Forces and potentials from energy bounds for ¹A₁, ³B₂ and ¹B₂ in He₂H₂⁴⁺ (cis chain, R = 1.5 bohr)

Two electrons move in the continuum around fixed nuclei: H(1), He(1), He(2) and H(2) form a chain with bonds R, bond angles of 120° and a dihedral angle of 0°, where R = 1.5. In atomic units Ĥ = h₁ + h₂ + 1/r₁₂, with h = −∇²/2 − 1/r_H(1) − 2/r_He(1) − 2/r_He(2) − 1/r_H(2). Energies omit the nuclear repulsion, 2·2/1.5 + 4/1.5 + 2·2/2.598 + 1/3 ≈ 7.206. The point group is C2v, with H(1) at (0, −1.50, 0.87), He(1) at (0, −0.75, −0.43), He(2) at (0, 0.75, −0.43) and H(2) at (0, 1.50, 0.87). In each of the sectors ¹A₁ (totally symmetric), ³B₂ (transforming like y) and ¹B₂, the levels are E₀ ≤ E₁ ≤ …, with each multiplet counted once. What does an enclosure of E₀ prove about the exact state?

Bounds are rounded outwards (lower ones and ρ down, upper ones up), and the factor 2λ + 2c − s is rounded up. Relative widths come from the printed numbers.

Certified lower bounds on the levels of h include −4.698 (1a₁), −3.906 (1b₂), −2.784 (2a₁) and −2.361 (2b₂). Their sums bound the levels of Ĥ, as the repulsion is positive. Bazley's projection, 1/r₁₂ ≥ (Q r₁₂ Q)⁻¹ with Q spanned by the pairs of 37 orbitals, restores part of it:

sector | some low configurations without repulsion | Bazley's E₀ ≥ | Bazley's E₁ ≥
¹A₁ | (1a₁)² −9.396, (1b₂)² −7.812, 1a₁ 2a₁ −7.482 | −8.499 | −6.966
³B₂ | 1a₁ 1b₂ −8.604, 1a₁ 2b₂ −7.059, 1b₂ 2a₁ −6.690 | −7.995 | −6.566
¹B₂ | 1a₁ 1b₂ −8.604, 1a₁ 2b₂ −7.059, 1b₂ 2a₁ −6.690 | −7.513 | −6.540

A normalized ψ of K correlated Gaussians has λ = ⟨Ĥ⟩ and r = (Ĥ − λ)ψ. Even with half its kinetic energy, h is certified to stay above −7.2. So with T the electrons' kinetic energy and any s > 0, Ĥ + c ≥ (T + s)/2 for c = 14.4 + s/2. Given ρ ≤ E₁ and μ ≥ ⟨r|(Ĥ + c)⁻¹|r⟩, the weighted Temple inequality bounds λ − E₀ by ε = μ(ρ + c)/(ρ − λ). Where Bazley's bound on E₀ is closer, ε is the distance to that. The part χ of ψ orthogonal to the exact state lies above ρ and has ⟨χ|Ĥ − E₀|χ⟩ ≤ ε, so ‖χ‖² ≤ b = ε/(ρ − λ) and ⟨χ|T|χ⟩ ≤ τ = 2ε + (2λ + 2c − s)b. By hydrogen's inequality ⟨χ|1/r|χ⟩ ≤ ‖χ‖‖∇χ‖, its 1/r₁₂ is at most √(bτ), and its Σ1/r over both electrons twice that. For an operator A ≥ 0, √⟨A⟩ obeys the triangle inequality, so the exact mean lies between the two values (√⟨ψ|A|ψ⟩ ± √⟨χ|A|χ⟩)², once the larger is divided by 1 − b. Each step is rounded outwards, with μ covering the rounding of λ, and each ± has one more unit in its last digit for the rounding of the root before it.

¹A₁ has ρ = −6.966, s = 2 and c = 15.4. Some smaller bases give:

K | λ | μ | ε | b | τ | √(T in ψ) ± √τ | exact T
32 | −8.45481 | 0.00161 | 0.00913 | 0.00614 | 0.0914 | 1.880 ± 0.304 | [2.4, 4.8]
64 | −8.45535 | 0.000207 | 0.00118 | 0.000793 | 0.0118 | 1.880 ± 0.110 | [3.13, 3.97]
128 | −8.455422 | 2.42×10⁻⁵ | 0.000138 | 9.27×10⁻⁵ | 0.00138 | 1.8800 ± 0.0373 | [3.39, 3.68]

At K = 256 (83 s), λ = −8.4554294 and μ = 3.27×10⁻⁶. Rounding up, ε = 0.0000186, b = 0.0000186/1.4894294 = 1.25×10⁻⁵, τ = 2·0.0000186 + 11.89·1.25×10⁻⁵ = 0.000186 and √(bτ) = 4.83×10⁻⁵.

A | mean in ψ | its root ± √(bound in χ) | exact mean | relative width
T | 3.53425 | 1.8800 ± 0.0138 | [3.48, 3.59] | 3.1%
1/r₁₂ | 0.829421 | 0.91073 ± 0.00696 | [0.816, 0.843] | 3.3%
Σ1/r_H(1) | 1.088903 | 1.04351 ± 0.00984 | [1.068, 1.110] | 3.9%
Σ1/r_He(1) | 2.660324 | 1.63105 ± 0.00984 | [2.628, 2.693] | 2.4%

³B₂ has ρ = −6.566, s = 2 and c = 15.4. Some smaller bases give:

K | λ | μ | ε | b | τ | √(T in ψ) ± √τ | exact T
32 | −7.97863 | 0.00121 | 0.00757 | 0.00536 | 0.0841 | 2.113 ± 0.291 | [3.3, 5.9]
64 | −7.979079 | 0.000143 | 0.000894 | 0.000633 | 0.00993 | 2.1129 ± 0.0998 | [4.05, 4.90]
128 | −7.979127 | 1.68×10⁻⁵ | 0.000106 | 7.51×10⁻⁵ | 0.00118 | 2.1129 ± 0.0345 | [4.31, 4.62]

At K = 256 (80 s), λ = −7.9791323 and μ = 2.78×10⁻⁶. Rounding up, ε = 0.0000174, b = 0.0000174/1.4131323 = 1.24×10⁻⁵, τ = 2·0.0000174 + 12.85·1.24×10⁻⁵ = 0.000195 and √(bτ) = 4.92×10⁻⁵.

A | mean in ψ | its root ± √(bound in χ) | exact mean | relative width
T | 4.46417 | 2.1129 ± 0.0141 | [4.40, 4.53] | 2.9%
1/r₁₂ | 0.599553 | 0.77431 ± 0.00703 | [0.588, 0.611] | 3.8%
Σ1/r_H(1) | 1.122547 | 1.05950 ± 0.00993 | [1.101, 1.144] | 3.8%
Σ1/r_He(1) | 2.699441 | 1.64300 ± 0.00993 | [2.666, 2.733] | 2.5%

¹B₂ has ρ = −6.54, s = 2 and c = 15.4. Some smaller bases give:

K | λ | μ | ε | b | τ | √(T in ψ) ± √τ | exact T
32 | −7.4260 | 0.00280 | 0.0280 | 0.0317 | 0.499 | 1.920 ± 0.708 | [1.4, 7.2]
64 | −7.42705 | 0.000415 | 0.00415 | 0.00468 | 0.0736 | 1.920 ± 0.273 | [2.7, 4.9]
128 | −7.427186 | 4.47×10⁻⁵ | 0.000447 | 0.000504 | 0.00793 | 1.9198 ± 0.0892 | [3.35, 4.04]

At K = 256 (78 s), λ = −7.4272006 and μ = 6.39×10⁻⁶. Rounding up, ε = 0.0000639, b = 0.0000639/0.8872006 = 7.21×10⁻⁵, τ = 2·0.0000639 + 13.95·7.21×10⁻⁵ = 0.00114 and √(bτ) = 0.000287.

A | mean in ψ | its root ± √(bound in χ) | exact mean | relative width
T | 3.68549 | 1.9198 ± 0.0339 | [3.55, 3.82] | 7.3%
1/r₁₂ | 1.02484 | 1.0123 ± 0.0171 | [0.990, 1.060] | 6.8%
Σ1/r_H(1) | 1.15187 | 1.0733 ± 0.0241 | [1.10, 1.21] | 9.5%
Σ1/r_He(1) | 2.45845 | 1.5679 ± 0.0241 | [2.38, 2.54] | 6.5%

The total energy E is E₀ ∈ [λ − ε, λ] plus the centres' own [7.2062, 7.2063]. The virial theorem gives the force on a uniform stretch, −R dE/dR = E + ⟨T⟩:

state | E | E + ⟨T⟩ | dE/dR | the frame tends to
¹A₁ | [−1.2493, −1.2491] | [2.2307, 2.3409] | [−1.561, −1.487] | expand
³B₂ | [−0.7730, −0.7728] | [3.6270, 3.7572] | [−2.505, −2.418] | expand
¹B₂ | [−0.2211, −0.2209] | [3.3289, 3.5991] | [−2.40, −2.21] | expand

The exact means are ordered (with overlapping ones in braces) as follows.
T: {¹A₁, ¹B₂} < ³B₂
1/r₁₂: ³B₂ < ¹A₁ < ¹B₂
Σ1/r_H(1): {¹A₁, ¹B₂, ³B₂}
Σ1/r_He(1): ¹B₂ < {¹A₁, ³B₂}